A Landau-level droplet of five spin-polarized fermions at L = 25 with V₁, V₃ and V₅ repulsion: bounds from smaller clusters

Five spin-polarized fermions in the plane are restricted to one Landau level, with orbitals of angular momentum 0, 1, 2, … and total angular momentum L = 25, which leaves 84 states. A pair of relative angular momentum m (odd) has the energy V_m = 1 at m = 1, 0.5 at m = 3, 0.25 at m = 5 and 0 beyond. Bound the least interaction energy E.

Bounds are rounded outwards (lower ones down, upper ones up), the certificate's constant down, and the first term of each S(x) up. Gaps come from the printed numbers.

The energy is Σ V_m n_m, where n_m ≥ 0 is the mean number of pairs with that m, so conditions on the n_m bound it from below. The m of the 10 pairs sum to 5/2 times the part of L that isn't in the centre of mass, so Σ m n_m ≤ 5·25/2 = 62.5, a mean m ≤ 25/4. The optimum, on the convex hull of V_m, is n₃ = 1.875 and n₇ = 8.125, with V₃ = 0.5 and V₇ = 0, so E ≥ 1.875·0.5 + 8.125·0 → 0.93.

The guiding-centre structure factor at wave number √x is a mean square. Averaged over directions, that says S(x) = 2.5 exp(x/2) + Σ n_m L_m(x) ≥ 0, with Laguerre's L_m. With the first term rounded up, that optimum has S(0.5) ≈ 3.22 + 1.875·(−0.146) + 8.125·(−0.518) ≈ −1.3. Imposing it at 19 points up to x = 5 gives 1.73, at n₁ ≈ 1.74, n₇ ≈ 7.93, n₁₅ ≈ 0.234 and n₁₇ ≈ 0.104 (rounded afterwards). The rounded certificate is V_m ≥ 0.7193 − 0.0483 m + 0.709 L_m(0.5) + 0.0085 L_m(4) for m = 1, 3, …, 25, so E ≥ 10·0.7193 − 0.0483·62.5 − 0.709·3.22 − 0.0085·18.48 ≥ 1.73.

Clusters give another bound. Let e_k(M) be the least energy of k particles with angular momentum M. Any k of the five have the same energy per pair as the whole, and a mean internal M ≤ 25(k − 1)/4, so the lower convex hull of e_k over all M ≤ 25 bounds that energy. Only M near the mean are listed, but the hull also takes in the others, bounded by diagonalization or by the hull for k − 1.
k = 3, mean M ≤ 25/2: for M = 8 to 17, e₃ ≥ 1.3359, 0.9606, 0.9606, 0.812, 0.4657, 0.4657, 0.4657, 0.1751, 0.1751, 0.1751. The hull rests on M = 12 and 15, so E ≥ (10/3)·[(5/6)·0.4657 + (1/6)·0.1751] ≥ 1.39.
k = 4, mean M ≤ 75/4: for M = 14 to 23, e₄ ≥ 2.0823, 2.0823, 1.9613, 1.6733, 1.3793, 1.3793, 1.2981, 1.1663, 0.8864, 0.8864. The hull rests on M = 18 and 22, so E ≥ (10/6)·[(13/16)·1.3793 + (3/16)·0.8864] ≥ 2.14.

From above, the best single configuration, in the orbitals 3, 4, 5, 6, 7, has n₁, n₃, …, n₁₅ ≈ 1.68, 1.64, 1.49, 1.79, 1.88, 1.10, 0.42, 0 and, from all its unrounded n_m, E ≤ 2.88. Diagonalization gives 0.89, 2.59, 1.61, 1.60, 1.65, 1.07, 0.45, 0.11 and E ≤ 2.59.
bound | largest matrix | E ≥ | gap/2.59 | time
pairs | 1 | 0.93 | 64% | –
pairs and S(x) | 1 | 1.73 | 33% | 7 ms
k = 3 | 24 | 1.39 | 46% | 10 ms
k = 4 | 94 | 2.14 | 17% | 20 ms

For L = 22 to 27, the best of these methods, rerun at each L, put E in [2.73, 3.29], [2.51, 3.05], [2.29, 2.87], [2.14, 2.59], [1.99, 2.59], [1.83, 2.46].